A separable force with a repulsive part

An s wave u(r), with u(0) = 0, has the energy ∫u′² − g(∫Au)² + h(∫Bu)², where A = e^(−r) − e^(−2r), B = e^(−3r), g = 36 and h = 12. Enclose its lowest energy E₀.

Bounds are rounded outwards (lower ones down, upper ones up), and the test's values are rounded towards 1. Gaps and percentages come from the rounded numbers as printed.

Dropping both positive terms, E₀ ≥ −g∫A² = −36(1/2 − 1/3 − 1/3 + 1/4) = −3. To keep the kinetic energy, let [·, ·] be the form of the inverse of κ² − d²/dr², so that [e^(−ar), e^(−br)] = 1/((a + b)(a + κ)(b + κ)). By Cauchy–Schwarz, E₀ ≥ −κ² exactly when g([A, A] − [A, B]²/(1/h + [B, B])) ≤ 1.

Without the repulsion, κ = 3/2 passes, as g[A, A] = 36(2/25 − 4/105 − 4/105 + 1/49) = 1068/1225 ≤ 1. So E₀ ≥ −9/4.

At κ = 4/3, [A, A] = 9/98 − 3/70 − 3/70 + 9/400 = 561/19600, [A, B] = 9/364 − 9/650 = 99/9100 and [B, B] = 3/338. The test gives 36(561/19600 − (99/9100)²/(187/2028)) ≤ 0.985, so E₀ ≥ −16/9.

At κ = 5/4, [A, A] = 8/81 − 16/351 − 16/351 + 4/169 = 428/13689, [A, B] = 4/153 − 16/1105 = 116/9945 and [B, B] = 8/867. The test gives 36(428/13689 − (116/9945)²/(107/1156)) ≥ 1.072, so E₀ < −25/16.

So −1.778 ≤ E₀ ≤ −1.562, a gap of 12% of the binding energy. Numerically (uncertified) E₀ ≈ −1.7363. On the same scale the lower bounds −3.000, −2.250 and −1.778 miss it by 73%, 30% and 2.4%, and the upper by 10%.